Moment hierarchy for the mixed-spin (5/2, 1) Heisenberg model on the square-kagome lattice with centred squares, J = (1, 0.3, 0.3)

Spins 5/2 (A and B sites) and 1 (C sites) sit on the infinite square-kagome lattice with centred squares. Its 2D cell has seven sites (A1 to A4, B1, B2, C), and B1(0,−1) is B1 shifted by (0,−1) cells. Each cell's 16 bonds form three symmetry classes:
class 1, J₁ = 1: A1–B1, A1–B2, A2–B1(0,−1), A2–B2(1,0), A3–B1(0,−1), A3–B2, A4–B1, A4–B2(1,0) (making a connected net)
class 2, J₂ = 0.3: A1–A3, A1–A4, A2–A3, A2–A4 (making squares)
class 3, J₃ = 0.3: A1–C, A2–C, A3–C, A4–C (spokes, making four-arm stars)
H = Σ J Sᵢ·Sⱼ counts each bond once, with ħ = 1. Bound the ground-state energy per site, e.

Bounds and proved ranges are rounded outwards (lower ends down, upper ends up). Gaps and percentages come from the printed numbers.

Let c₁, c₂, c₃ be the means of ⟨S·S⟩ over each class. Then e = (8/7)c₁ + (6/35)c₂ + (6/35)c₃. Squares give a first bound. Their four-spin terms cancel by S×S = iS, and an unbonded pair is given its extreme S·S.
Let S be B1's spin, and L₁ the sum over A1, A2(0,1), A3(0,1), A4. For U = −10S − 2.5 L₁ + iS×L₁ and V = 24.9 + S·L₁,
  0 ≤ U†·U + V² = 1495.01 + 113.8 S·L₁ + 15L₁².
On average S·L₁ = 4c₁ and L₁² ≤ 85 + 4c₂, so 455.2 c₁ + 60c₂ ≥ −2770.01.
Let S be C's spin, and L₃ the sum over A1, A2, A3, A4. For U = −8.8 S − L₃ + iS×L₃ and V = 8.8 + S·L₃,
  0 ≤ U†·U + V² = 232.32 + 49.8 S·L₃ + 3L₃².
On average S·L₃ = 4c₃ and L₃² ≤ 60 + 8c₂, so 24c₂ + 199.2 c₃ ≥ −412.32.
Multiplying by 0.002511 and 4303/5000000 and adding gives e ≥ −7.31034 + R, with the remainder R = −0.00016 c₁ + 0.00012 c₂ − 0.000003 c₃ (rounded away from zero). Since c₁ ≤ 25/4, c₂ ≥ −35/4 and c₃ ≤ 5/2, R ≥ −0.00206. So e ≥ −7.3124.

Any state bounds e from above. These repeat a unit along the given cell vectors, perhaps with commuting or disjoint gates on top, so that interval arithmetic can evaluate them on the infinite lattice.
optimized unit | repeated by | e ≤
seven unentangled spins | (1,0) (0,1) | −6.5 + 10⁻⁶
seven spins with 16 commuting gates exp(−iθSᶻSᶻ), one a bond, in local axes | (1,0) (0,1) | −7.0228
two 6-site and two 1-site clusters | (1,0) (0,2) | −6.8665
one 6-site and one 1-site cluster joined by three 2-site gates | (1,0) (0,1) | −7.0310

The matrix ⟨P†Q⟩ over any list of operators is positive semidefinite in every state. A ground state averaged over symmetries keeps its energy, so entries can be equated under translations and 8 point operations, and many vanish or coincide by spin symmetries and time reversal. Optimizing over the remaining entries, or moments, is a semidefinite program, whose dual certificate is verified in interval arithmetic. Lists are centred on A1, B1 and C, with 1 included, and reach is the sum of an operator's sites' distances from the centre, in bonds. For example, with A1, B1, A3 as sites 0 to 2, the matrix's real part, summed over components, includes
P \ Q | S₀ | S₁ | S₂ | iS₀×S₁ | iS₀×S₂
S₀ | 35/4 | c₁ | c₂ | −c₁ | −c₂
S₁ | c₁ | 35/4 | ⟨S₁·S₂⟩ | c₁ | 0
S₂ | c₂ | ⟨S₁·S₂⟩ | 35/4 | 0 | c₂
iS₀×S₁ | −c₁ | c₁ | 0 | 1225/16 − c₁ − ⟨(S₀·S₁)²⟩ | (35/4)⟨S₁·S₂⟩ − Re⟨(S₀·S₁)(S₀·S₂)⟩
iS₀×S₂ | −c₂ | 0 | c₂ | (35/4)⟨S₁·S₂⟩ − Re⟨(S₀·S₁)(S₀·S₂)⟩ | 1225/16 − c₂ − ⟨(S₀·S₂)²⟩

rung | operators added (how many at each centre) | moments | e ≥ | relative gap to −7.0310 | uncertified c₁, c₂, c₃ | seconds
1 | Sᵢ to reach 1 (6+5+5) | 9 | −9.2172 | 31% | −8.75, 8.75, −4.18 | <0.1
2 | Sᵢ to reach 3 (27+25+17) | 56 | −9.2172 | 31% | −8.75, 8.75, −4.18 | <0.1
3 | Sᵢ·Sⱼ on bonds to reach 4 (22+28+16) | 145 | −9.2172 | 31% | −8.75, 8.75, −4.18 | <0.1
4 | Sᵢ×Sⱼ on bonds to reach 5 (38+40+24) | 428 | −7.2379 | 2.9% | −6.83, 5.98, −2.66 | 0.3
5 | rank-2 SᵢSⱼ on bonds to reach 4 (22+28+16) | 428 | −7.2379 | 2.9% | −6.83, 5.98, −2.66 | 0.4
6 | products of spins two steps apart to reach 3 (75+66+42) | 1109 | −7.1722 | 2.0% | −6.78, 5.99, −2.65 | 2
7 | three-spin products to reach 2 (40+24+24) | 1329 | −7.1628 | 1.9% | −6.77, 5.98, −2.64 | 2
8 | Sᵢ to reach 5 (67+69+53); Sᵢ·Sⱼ on bonds to reach 7 (74+72+52); Sᵢ×Sⱼ on bonds to reach 6 (50+44+28); rank-2 SᵢSⱼ on bonds to reach 6 (50+44+28); three-spin products to reach 4 (140+112+120) | 4492 | −7.1555 | 1.8% | −6.76, 5.97, −2.64 | 42
Rank 2 is the symmetric traceless part of the tensor product, and pairs two steps apart get all three products. Three-spin products live on connected triples, as Sᵢ(Sⱼ·Sₖ) and Sᵢ·(Sⱼ×Sₖ). The levels of a bond require −c₂ ≥ −6.25, but rungs 1, 2 and 3 have −8.75, −8.75 and −8.75. Rung 4 has −5.98.

Starting from rung 7's −7.1628, each group of operators is either dropped or extended by one shell, and the extensions' gains were used to choose rung 8:
operators | e ≥ if dropped | next reach (how many) | moments | e ≥ if extended
Sᵢ | −7.1938 | 4 (46+47+37) | 1682 | −7.1608
Sᵢ·Sⱼ on bonds | −7.1710 | 5 (38+40+24) | 1479 | −7.1623
Sᵢ×Sⱼ on bonds | −7.2930 | 6 (50+44+28) | 1508 | −7.1626
rank-2 SᵢSⱼ on bonds | −7.1628 | 5 (38+40+24) | 1479 | −7.1628
products of spins two steps apart | −7.1738 | 4 (120+126+102) | 1981 | −7.1614
three-spin products | −7.1722 | 3 (88+72+72) | 1997 | −7.1594
Dropping Sᵢ×Sⱼ on bonds costs most, 0.1302 or 99% of that rung's gap. Of the extensions that were run, that of three-spin products gains most, 0.0034 or 2.6% of that rung's gap.

Rung 8 raises the −7.3124 worked out above to −7.1555, with a separate certificate that isn't printed. So −7.1555 ≤ e ≤ −7.0310, which is 0.5310 to 0.6555 below the unentangled state's −6.5. Minimizing and maximizing a mean under rung 7 and e ≤ −7.0310 bounds it too.
symmetry-averaged mean | rung 8, uncertified | best trial state | proved range
c₁ | −6.761 | −6.679 | −6.780 to −6.497
c₂ | 5.971 | 5.984 | 4.830 to 6.219
c₃ | −2.636 | −2.474 | −2.742 to −1.826
S·S on A1–A2 (2 steps) | 5.701 | not run | 3.576 to 6.189
S·S on A1–B1(0,−1) (2 steps) | −5.465 | not run | −6.273 to −3.841
S·S on A1–C(−1,0) (3 steps) | −2.387 | not run | −2.669 to −1.339 (valid, but the solve stopped short)
S·S on A1–B1(−1,0) (3 steps) | −5.555 | not run | not run
S·S on A1–A2(−1,1) (4 steps) | 5.773 | not run | not run

At other values of J₃, rung 7 and a state with commuting gates, its repeating unit and angles chosen afresh for each row, give these bounds, beside the rung's uncertified means:
J₃ | e ≥ | e ≤ | relative gap | c₁ | c₂ | c₃ | S·S on A1–A2
−0.3 | −7.1283 | −7.0072 | 1.7% | −6.77 | 5.98 | 2.41 | 5.72
−0.1 | −6.8536 | −6.7287 | 1.9% | −6.77 | 5.97 | 2.39 | 5.70
0.1 | −6.8635 | −6.7310 | 2.0% | −6.77 | 5.97 | −2.58 | 5.70
0.5 | −7.4664 | −7.3205 | 2.0% | −6.77 | 6.00 | −2.67 | 5.75
0.7 | −7.7720 | −7.6211 | 2.0% | −6.76 | 6.01 | −2.68 | 5.77
1.1 | −8.3863 | −8.2270 | 1.9% | −6.76 | 6.03 | −2.69 | 5.81